Handy–Bessis bounds for the potential 4r² + 0.25r⁴ (two dimensions, ℓ = 2)

A particle in two dimensions has H = p² + V(r), with V = 4r² + 0.25r⁴ and ħ = 2m = 1. Its angular momentum is ℓ = 2. Bound the lowest level of this sector, E₀.

Bounds, including derived ones, are rounded outwards (lower ones down, upper ones up). Widths and widening factors come from the printed numbers.

The reduced radial function u obeys −u″ + Uu = Eu, with U = 3.75r⁻² + 4r² + 0.25r⁴, and vanishes at the origin like r^(5/2). The lowest state has no node, so μₜ = ∫rᵗ Gu dr, with G = r^(5/2), are the moments of a positive measure. For a test function Gh, (H − E)Gh = GR with
  R = −h″ − 5r⁻¹h′ + (0.25r⁴ + 4r² − E)h.
At E = E₀, ∫GRu dr = 0. Taking h = rᵗ gives
  0.25μₜ₊₄ + 4μₜ₊₂ − Eμₜ − t(t + 4)μₜ₋₂ = 0
With μ₀ = 1, in terms of E, μ₁, μ₋₁, μ₂ and μ₃,
  μ₄ = 4E − 16μ₂
  μ₅ = 4Eμ₁ + 20μ₋₁ − 16μ₃
  μ₆ = 48 − 64E + 256μ₂ + 4Eμ₂
  μ₇ = 84μ₁ − 64Eμ₁ − 320μ₋₁ + 256μ₃ + 4Eμ₃

Their Hankel matrix must be positive, also when weighted by r⁻¹. For instance,
  μ₂μ₄ − μ₃² = 4Eμ₂ − 16μ₂² − μ₃² ≥ 0
  μ₃μ₅ − μ₄² = −16E² + 128Eμ₂ + 4Eμ₁μ₃ − 256μ₂² − 16μ₃² + 20μ₃μ₋₁ ≥ 0
Where that fails, some h has R > 0, which the integral above forbids at E₀. At E = 10,
  h = r² − 4r + 4.3
  h′ = 2r − 4
  h″ = 2
  R = 0.25r⁶ − r⁵ + 5.075r⁴ − 16r³ + 7.2r² + 40r − 55 + 20r⁻¹
R is positive for r > 0, with minimum 0.20 at r ≈ 0.839. As h > 0 too, the local energy E + R/h exceeds E, and E₀ > 10 (Barta).
At E = 12.84,
  h = r⁶ − 12.4r⁵ + 61.4r⁴ − 151r³ + 181r² − 75r − 15.9
  h′ = 6r⁵ − 62r⁴ + 245.6r³ − 453r² + 362r − 75
  h″ = 30r⁴ − 248r³ + 736.8r² − 906r + 362
  R = 0.25r¹⁰ − 3.1r⁹ + 19.35r⁸ − 87.35r⁷ + 278.01r⁶ − 463.534r⁵ − 128.351r⁴ + 2196.84r³ − 4352.44r² + 4134r − 1967.844 + 375r⁻¹
R is positive for r > 0, with minimum 0.12 at r ≈ 0.742. Here h changes sign at r ≈ 2.26. Kept only where h < 0, so that hR < 0, the test function is a trial state of energy below E, so E₀ < 12.84.
The table has the best bounds found as more moments are used, each with an exactly checked h. Diagonalization guides the search for E. The interval's width is relative to the first excitation energy in this sector, E₁ − E₀ ≈ 9.22.

moments up to | matrix size | E₀ | width | seconds
r⁴ | 3 | ≥ −0.1 | — | 0.04
r⁶ | 4 | ≥ 10.5 | — | 0.06
r⁸ | 5 | [11.8, 16.7] | 0.53 | 0.08
r¹⁰ | 6 | [12.28, 12.80] | 0.056 | 0.08
r¹² | 7 | [12.642, 12.79] | 0.016 | 0.1
r¹⁴ | 8 | [12.657, 12.682] | 0.0027 | 0.1
r¹⁶ | 9 | [12.6689, 12.6720] | 3.4×10⁻⁴ | 0.2
r²⁰ | 11 | [12.67072, 12.670805] | 9.2×10⁻⁶ | 0.2
r²⁴ | 13 | [12.6707922, 12.6707935] | 1.4×10⁻⁷ | 0.3

With moments up to r¹⁰: leaving out the matrix weighted by r⁻¹ widens the interval to [5.8, 20.7], by a factor of 29. Any positive factor may multiply both the measure and the test function, which changes the recursion. With moments up to r¹⁰, and factors scaled to the diagonalized state's size:

factor | E₀ | width
exp(−r) | [12.59, 13.00] | 0.044
exp(−3r) | [12.56, 12.74] | 0.020
exp(−7r) | [12.52, 13.5] | 0.11
exp(−0.5r²) | [12.6671, 12.707] | 0.0043
exp(−r²) | [12.67037, 12.6722] | 2.0×10⁻⁴
exp(−3r²) | [−749.0, 14.2] | 83

With the factor exp(−r²),
  R = −h″ + (4r − 5r⁻¹)h′ + (0.25r⁴ + 12 − E)h
  0.25μₜ₊₄ + [4(t + 3) − E]μₜ − t(t + 4)μₜ₋₂ = 0
At E = 12.65,
  h = r⁴ − 5.6r³ + 6r² − 6r + 44.5
  h′ = 4r³ − 16.8r² + 12r − 6
  h″ = 12r² − 33.6r + 12
  R = 0.25r⁸ − 1.4r⁷ + 1.5r⁶ − 1.5r⁵ + 26.475r⁴ − 63.56r³ + 12.1r² + 97.5r − 100.925 + 30r⁻¹
R is positive for r > 0, with minimum 0.17 at r ≈ 1.41. Also h > 0, so E₀ > 12.65.
At E = 12.74,
  h = r² − r − 6.3
  h′ = 2r − 1
  h″ = 2
  R = 0.25r⁶ − 0.25r⁵ − 1.575r⁴ + 7.26r² − 3.26r − 7.338 + 5r⁻¹
R is positive for r > 0, with minimum 0.084 at r ≈ 0.976. Here h changes sign at r ≈ 3.06, so E₀ < 12.74.

moments up to | E₀ with this factor | width | seconds
r⁴ | ≥ 11.9 | — | 0.04
r⁶ | [12.37, 12.719] | 0.038 | 0.06
r⁸ | [12.658, 12.684] | 0.0028 | 0.06
r¹⁰ | [12.67037, 12.6722] | 2.0×10⁻⁴ | 0.07
r¹² | [12.67069, 12.670800] | 1.2×10⁻⁵ | 0.1
r¹⁴ | [12.6707919, 12.670799] | 7.7×10⁻⁷ | 0.1
r¹⁶ | [12.67079269, 12.67079311] | 4.6×10⁻⁸ | 0.1

Perturbation theory about the oscillator 4r², whose lowest state is r^(5/2) exp(−r²), multiplies that state by 1 + h₁ + h₂ + …, with
  h₁ = (−4r² − r⁴)/64
  h₂ = (204r² + 87r⁴ + 28r⁶ + 3r⁸)/24576
Its partial sums, of the terms as rounded, compare with the best bounds on E₀ as follows.

order | energy term | sum | (sum − nearer bound)/(E₁ − E₀)
0 and 1 | 12.75 | 12.750000 | 0.0086
2 | −51/512 ≈ −0.099609 | 12.650391 | −0.0022
3 | 909/32768 ≈ 0.027740 | 12.678131 | 8.0×10⁻⁴
4 | ≈ −0.010555 | 12.667576 | −3.5×10⁻⁴
5 | ≈ 0.004834 | 12.672410 | 1.8×10⁻⁴
6 | ≈ −0.002517 | 12.669893 | −9.8×10⁻⁵

Let E* be the lowest level for ℓ = 3. With test functions r^(7/2) exp(−r²) h,
  R = −h″ + (4r − 7r⁻¹)h′ + (0.25r⁴ + 16 − E)h
  0.25μₜ₊₄ + [4(t + 4) − E]μₜ − t(t + 6)μₜ₋₂ = 0
  μ₄ = −64 + 4E
  μ₅ = −80μ₁ + 4Eμ₁ + 28μ₋₁
  μ₆ = 64 − 96μ₂ + 4Eμ₂
At E = 16.6,
  h = r² − 20r + 130
  h′ = 2r − 20
  h″ = 2
  R = 0.25r⁶ − 5r⁵ + 32.5r⁴ + 7.4r² − 68r − 94 + 140r⁻¹
R is positive for r > 0, with minimum 6.7 at r ≈ 1.15. Also h > 0, so E* > 16.6.
At E = 17.13,
  h = r² − 0.8r − 6.6
  h′ = 2r − 0.8
  h″ = 2
  R = 0.25r⁶ − 0.2r⁵ − 1.65r⁴ + 6.87r² − 2.296r − 8.542 + 5.6r⁻¹
R is positive for r > 0, with minimum 0.028 at r ≈ 1.03. Here h changes sign at r ≈ 3.00, so E* < 17.13.
Moments up to r¹⁶ put E* in [17.0936620, 17.09366267], and E* − E₀ in [4.42286889, 4.42286998].